Sturm sequences for a spin-1 condensate of eight atoms

Three boson modes hold 8 atoms with n₊ = n₋, and H = Un₀n₊ + δn₊ + g(a₊†a₋†a₀² + h.c.). Enclose the two lowest levels E₀ and E₁ for
  (a) U = 3, δ = 8, g = 1
  (b) U = 1, δ = −6, g = 3
  (c) U = 1, δ = 2, g = 3
  (d) U = −1, δ = −1, g = 1

Bounds are rounded outwards (lower ones down, upper ones up), and square roots are rounded up. Percentages come from the rounded numbers as printed, and are rounded up.

(a) In the states with n₊ = k, for k = 0 to 4, H is tridiagonal, and the squared element from k to k + 1 is cₖ = g²(k + 1)²(8 − 2k)(7 − 2k). The diagonal is d = (0, 26, 40, 42, 32), and c = (56, 120, 108, 32). With √c ≤ (7.5, 11, 10.4, 5.7), Gershgorin gives E₀ ≥ −7.5. Gaussian elimination writes H − E as a sum of squares, weighted by the pivots q₀ = d₀ − E and qₖ₊₁ = dₖ₊₁ − E − cₖ/qₖ. By Sylvester's law of inertia, as many are negative as there are levels below E. They are exact fractions, shown rounded:
E | pivots (rounded) | levels below E
−2.3 | 2.30, 3.95, 11.94, 35.25, 33.39 | 0
−2.2 | 2.20, 2.75, −1.51, 115.79, 33.92 | 1
20.2 | −20.20, 8.57, 5.80, 3.18, 1.75 | 1
20.3 | −20.30, 8.46, 5.51, 2.11, −3.46 | 2
So −2.3 < E₀ < −2.2 and 20.2 < E₁ < 20.3. E₁ − E₀ is 22.5 to within 0.5%.

(b) The diagonal is d = (0, 0, −4, −12, −24), and c = (504, 1080, 972, 288). With √c ≤ (22.5, 32.9, 31.2, 17), Gershgorin gives E₀ ≥ −68.1.
E | pivots (rounded) | levels below E
−55.6 | 55.60, 46.54, 28.39, 9.36, 0.85 | 0
−55.5 | 55.50, 46.42, 28.23, 9.07, −0.24 | 1
−31.2 | 31.20, 15.05, −44.58, 41.00, 0.18 | 1
−31.1 | 31.10, 14.89, −45.41, 40.50, −0.01 | 2
So −55.6 < E₀ < −55.5 and −31.2 < E₁ < −31.1. E₁ − E₀ is 24.4 to within 0.5%.

(c) The diagonal is d = (0, 8, 12, 12, 8), and c = (504, 1080, 972, 288). With √c ≤ (22.5, 32.9, 31.2, 17), Gershgorin gives E₀ ≥ −52.1.
E | pivots (rounded) | levels below E
−40 | 40.00, 35.40, 21.49, 6.77, 5.48 | 0
−39 | 39.00, 34.08, 19.31, 0.66, −392.32 | 1
−14 | 14.00, −14.00, 103.14, 16.58, 4.63 | 1
−13 | 13.00, −17.77, 85.78, 13.67, −0.07 | 2
So −40 < E₀ < −39 and −14 < E₁ < −13. E₁ − E₀ is 26 to within 3.9%.

(d) The diagonal is d = (0, −7, −10, −9, −4), and c = (56, 120, 108, 32). With √c ≤ (7.5, 11, 10.4, 5.7), Gershgorin gives E₀ ≥ −31.4.
E | pivots (rounded) | levels below E
−25.1 | 25.10, 15.87, 7.54, 1.77, 3.05 | 0
−25 | 25.00, 15.76, 7.39, 1.38, −2.23 | 1
−12.3 | 12.30, 0.75, −158.31, 3.98, 0.26 | 1
−12.2 | 12.20, 0.61, −194.57, 3.76, −0.32 | 2
So −25.1 < E₀ < −25 and −12.3 < E₁ < −12.2. E₁ − E₀ is 12.8 to within 0.8%.